Bounds from concavity in the Kondo lattice model on the two-leg ladder at n = 2/3

Spin-½ electrons move on an infinite one-dimensional lattice with sites A and B in each cell. Each site i also has a localized spin ½, labelled i′. Each cell's bonds, with the far end's cell offset in brackets, are of two types:
  α (legs): A–A(1), B–B(1)
  β (rungs): A–B
Each site has three bonds.

  H = −Σ_bonds t T_ij + Σ_sites J_K S_i·S_i′,

with T_ij = Σ_σ (c†_iσ c_jσ + h.c.), n_i = n_i↑ + n_i↓ and S_i the spin at i. Here t = 1 and J_K = −8. There are n = 2/3 electrons per site, or 4/3 per cell, and e is the ground-state energy per site. What do energy bounds at other values of J_K prove about w = ⟨∂H/∂J_K⟩ per site, in any ground state at J_K = −8?

Bounds on e and w are rounded outwards (lower ones down, upper ones up), and a tiny safety margin can shift even round values. Gaps come from the printed numbers.

Here w = ⟨S_i·S_i′⟩, averaged over equivalent terms. The ground state at J_K = −8 is a trial state at any other J_K, so e(J_K) ≤ e(−8) + (J_K + 8)w. A lower bound at a larger J_K therefore limits w from below, and one at a smaller J_K from above.

Lower bounds come from Anderson's argument. In a symmetry-averaged state equivalent terms have equal means, so one cell of H − μ Σ n_i has the same mean as any cluster operator h with the same total coefficient for each type of term. That mean is at least the lowest level of h over all particle numbers. All sites are equivalent. The coefficients are optimized on the sites A0 B0 A1, and then on A0 B0 A1 B1 A2, there with T_ij and S_i·S_j allowed on further pairs, in 10 s a point. Sites are named by position, so B1 is site B of cell 1. Upper bounds are from matrix-product states of bond dimension up to 56. The gap between the two is given relative to the energy that the upper bound gains over uncorrelated sites, filled at random so as to minimize just the on-site terms.

At J_K = −8, with sites numbered from 1 as listed, the coefficients on three sites, at μ = −1.87, round to
  h = −2 T_13 − T_12 − 10.35 S_1·S_1′ − 0.43 S_2·S_2′ − 5.22 S_3·S_3′ + 2.57 n_1 − 0.02 n_2 + 1.19 n_3.
With 0, 1, 2, … electrons the lowest levels are about 0.00, −2.30, −2.969, −2.966, −2.57, 1.13, 7.48. The proved minimum gives e ≥ [−2.9686 − 1.87 × 4/3]/2 ≥ −2.731.

At J_K = −16, the coefficients on three sites, at μ = −3.11, round to
  h = −2 T_13 − T_12 − 19.51 S_1·S_1′ − 1.85 S_2·S_2′ − 10.64 S_3·S_3′ + 3.99 n_1 + 0.25 n_2 + 1.98 n_3.
The levels are about 0.00, −2.98, −3.613, −3.597, −2.63, 2.68, 12.44. The proved minimum gives e ≥ [−3.6129 − 3.11 × 4/3]/2 ≥ −3.880.

The table's other lower bounds, including all those on 5 sites, come from separate certificates that are not shown. Unless stated otherwise, what follows uses the better lower bound in each row.
J_K | lower bound, 3 sites | lower bound, 5 sites | upper bound | uncorrelated sites | gap
−32 | −6.408 | −6.130 | – | – | –
−24 | −5.126 | −4.821 | – | – | –
−16 | −3.880 | −3.539 | −3.375 | −2.667 | 23%
−12 | −3.286 | −2.921 | – | – | –
−8 | −2.731 | −2.335 | −2.151 | −1.333 | 22%
−6 | −2.480 | −2.061 | – | – | –
−4 | −2.257 | −1.810 | −1.619 | −0.667 | 20%
−2 | −2.081 | −1.593 | – | – | –
0 | −2.001 | −1.453 | – | – | –

The chords from J_K = −8 are:
  to −32: w ≤ (−2.151 + 6.130)/24 ≤ 0.166
  to −24: w ≤ (−2.151 + 4.821)/16 ≤ 0.167
  to −16: w ≤ (−2.151 + 3.539)/8 ≤ 0.174
  to −12: w ≤ (−2.151 + 2.921)/4 ≤ 0.193
  to −6: w ≥ (−2.061 + 2.151)/2 ≥ 0.045
  to −4: w ≥ (−1.810 + 2.151)/4 ≥ 0.085
  to −2: w ≥ (−1.593 + 2.151)/6 ≥ 0.093
  to 0: w ≥ (−1.453 + 2.151)/8 ≥ 0.087
So 0.093 ≤ w ≤ 0.166, from J_K = −2 and −32. The trial state has 0.143 (uncertified). With three sites the range is 0.018 to 0.178. The short chord to −6 is not the best, and over so small a step the gap 0.184 amounts to 0.092 in w.

At J_K = −16 the best chords go to −6 and −32: w ≥ (−2.061 + 3.375)/10 ≥ 0.131 and w ≤ (−3.375 + 6.130)/16 ≤ 0.173, against 0.160 in the trial state.
At J_K = −4 the best chords go to 0 and −16: w ≥ (−1.453 + 1.619)/4 ≥ 0.041 and w ≤ (−1.619 + 3.539)/12 ≤ 0.160, against 0.120 in the trial state.
These two ranges overlap, so they do not prove that w changes at all. Concavity also fills in the table: e(−7) is at least the average of −2.335 and −2.061, so at least −2.198, and at most −2.151 + 1 × (0.166) ≤ −1.985.